Error bounds on the π population of C11 in cycl[3.3.3]azine

Cycl[3.3.3]azine, C₁₂H₉N, has the SMILES C1=CC2=CC=CC3=CC=CC(=C1)N23, whose order numbers its heavy atoms. It is held planar, with these (y, z) in Å and their images under y → −y: C1 (2.43, 1.40), C2 (2.44, 0.02), C3 (1.22, −0.71), C4 (1.20, −2.12), C5 (0, −2.81), C10 (−1.23, 2.10), C11 (0, 1.41), N13 (0, 0). Hydrogens lie on the outer bisectors, with C–H = 1.09 Å. Ĥ is the Coulomb Hamiltonian of 14 π electrons (74 more are frozen) in 10 orbitals: π₁² π₂² π₃² π₄² π₅² π₆² π₇² of Hartree–Fock (RHF) in 6-31G, and the lowest 3 of the 6 virtual π combinations closest to the STO-3G space. Its rounded integrals define a finite-basis problem, not the continuum one. Energies are in mEh, with totals counted from E(RHF) = −513.874 Eh. The Fock levels are π₁ −629 (46% on N13), π₂ −471, π₃ −469 (17% each on C2 and C8), π₄ −413 (28% on N13), π₅ −349, π₆ −349, π₇ −192, π₈ 136 (19% on N13), π₉ 203 and π₁₀ 203. Percentages are uncertified weights of orbitals on atoms and, below, of vectors in excitations i → a of the RHF determinant (only the largest are listed).

ψ is the lowest of 2510 ¹A₁ states (in C₂v), and A is the π population of C11, the number of electrons in its atomic orbital. Operators are projected on these states. Atomic orbitals are the valence STO-3G functions, projected on all valence π orbitals, inactive ones included, and Löwdin-orthogonalized. Enclose ⟨A⟩ in ψ from the means E, a and standard deviations σ, Δ of Ĥ, A in trial states φ: Ritz vectors in the Hartree–Fock determinant's Krylov spaces. A sharp floor under the second level may be used. Bounds are rounded outwards. Widths are taken from the printed bounds; other table entries, intermediate steps and diagnostics use unrounded values.

As an exception, ratios quoted in the text come from the printed numbers. Bounds on sin θ and the margin after ± are rounded up, and the worst-case cos θ down.

The one-electron matrix of A has the rounded eigenvalues 0 (×9), 0.776. Filling the unrounded ones from either end with 7 pairs gives A₋ = 0 ≤ A ≤ A₊ = 1.56. Shell by shell, RHF gives 2×0.1191 (π₁) + 2×0.1625 (π₂) + 2×0.0002 (π₄) + 2×0.1604 (π₅) ≈ 0.884. The determinant's Δ² = 2×0.196² (π₂ → π₁₀) + 2×0.195² (π₅ → π₁₀) + 2×0.168² (π₁ → π₁₀) + 2×0.125² (π₂ → π₈) + 2×0.125² (π₅ → π₈) + 2×0.107² (π₁ → π₈) + … ≈ 0.543², and its σ² = 207² is 5.3% π₄² → π₈², 4.4% π₁² → π₈² and 4.4% π₇² → π₁₀². The second ¹A₁ level (72% π₇ → π₉), rounded down, is β = 174. A verified Cholesky factorization of Ĥ − β plus a rank-one term proves that only ψ lies below it (this step needs the whole matrix, and is not timed below).

Write ψ = φ cos θ + χ sin θ, with χ ⊥ φ. Any admixture of levels above β adds to the spread of φ's energy, so (Temple, Eckart) tan θ ≤ σ/(β − E), which for Krylov 2 is 78.37/(174 + 44.4): at worst, sin θ = 0.338 and cos θ = 0.9411. If B ⪰ 0 has mean b in φ, Cauchy–Schwarz gives ⟨B⟩ ≥ ⟨ψ|B|φ⟩²/b ≥ (b cos θ − Δ sin θ)²/b for a positive bracket (Weinhold). Here a = 0.888 and Δ = 0.5124. For B = A the bracket is 0.888×0.9411 − 0.5124×0.338 = 0.663, so ⟨A⟩ ≥ 0.663²/0.888 ≈ 0.49. For B = 1.56 − A the bracket is 0.672×0.9411 − 0.5124×0.338 = 0.459, so ⟨A⟩ ≤ 1.56 − 0.459²/0.672 ≈ 1.25. Without Δ, the bound a ± (A₊ − A₋) sin θ = 0.888 ± 0.527 is 1.4 times as wide.

The same steps for each trial state, with the milliseconds taken to find it, give:
φ | dimension | ms | E | σ | a | Δ | sin θ ≤ | lower | upper
RHF | 1 | <0.1 | 0.0 | 207 | 0.884 | 0.543 | 0.766 | 0.02 | A₊
Krylov 2 | 2 | 12 | −44.4 | 78.4 | 0.888 | 0.512 | 0.338 | 0.49 | 1.25
Krylov 4 | 4 | 23 | −50.4 | 25.2 | 0.903 | 0.507 | 0.112 | 0.78 | 1.02
Krylov 6 | 6 | 33 | −51.0 | 9.34 | 0.912 | 0.507 | 0.0415 | 0.868 | 0.955
Krylov 8 | 8 | 46 | −51.1 | 2.49 | 0.915 | 0.507 | 0.0111 | 0.903 | 0.927
Krylov 12 | 12 | 68 | −51.1 | 0.177 | 0.9149 | 0.507 | 0.000789 | 0.9141 | 0.9158
Krylov 16 | 16 | 94 | −51.1 | 0.0182 | 0.91487 | 0.507 | 8.10×10⁻⁵ | 0.91479 | 0.91496

The RHF value, 0.884337, is first excluded by Krylov 8, and Krylov 16 proves that correlation in this space raises ⟨A⟩ by 0.03045 to 0.03063. The width at Krylov 16 is 0.56% of 0.0306, the distance from RHF's 0.8843 to the uncertified true 0.9149.

Diagonalization (uncertified) gives E₀ = −51.12 and ⟨A⟩ = 0.914876, and locates the slack. For some of the trial states, the table compares the bound on sin θ that an exact E₀ would allow with the true value, and then shows what the error χ is made of and how much it changes ⟨A⟩:
φ | E − E₀ | Eckart's √((E − E₀)/(β − E₀)) | true sin θ | χ | unsigned cosine of χ and (A − a)φ | linear term, sin 2θ ⟨χ, Aφ⟩ | ⟨A⟩ − a
Krylov 2 | 6.7 | 0.18 | 0.11 | 52% doubles | 0.23 | 0.026 | 0.027
Krylov 4 | 0.70 | 0.056 | 0.040 | 46% singles | 0.30 | 0.012 | 0.012
Krylov 6 | 0.082 | 0.020 | 0.012 | 46% doubles | 0.22 | 0.0027 | 0.0028
Krylov 8 | 0.0054 | 0.0050 | 0.0029 | 63% doubles | 0.0078 | −2.3×10⁻⁵ | −2.2×10⁻⁵
Krylov 12 | 3.2×10⁻⁵ | 0.00038 | 0.00025 | 48% doubles | 0.24 | −6.1×10⁻⁵ | −6.1×10⁻⁵

At Krylov 4, the bound on sin θ is 2.8 times the truth: it allows for an error only 225 above E₀, while the root-mean-square excitation is 636.

With Krylov 16's sin θ ≤ 8.10×10⁻⁵, the same quantity at some other places (* averaged over equivalent places) is bounded too:
place | range | RHF | a | Δ | lower | upper
C1* | [0, 1.42] | 0.854 | 0.87675 | 0.322 | 0.87669 | 0.87680
C2* | [0, 1.54] | 1.2218 | 1.199918 | 0.290 | 1.199870 | 1.199965
C3* | [0, 1.57] | 0.8802 | 0.91167 | 0.364 | 0.91160 | 0.91173
C4* | [0, 1.54] | 1.2151 | 1.19307 | 0.317 | 1.19302 | 1.19313
C5 | [0, 1.42] | 0.8524 | 0.87574 | 0.460 | 0.87566 | 0.87582
C10* | [0, 1.54] | 1.2244 | 1.202255 | 0.301 | 1.202206 | 1.202304
N13 | [0, 1.87] | 1.4722 | 1.44206 | 0.512 | 1.44197 | 1.44215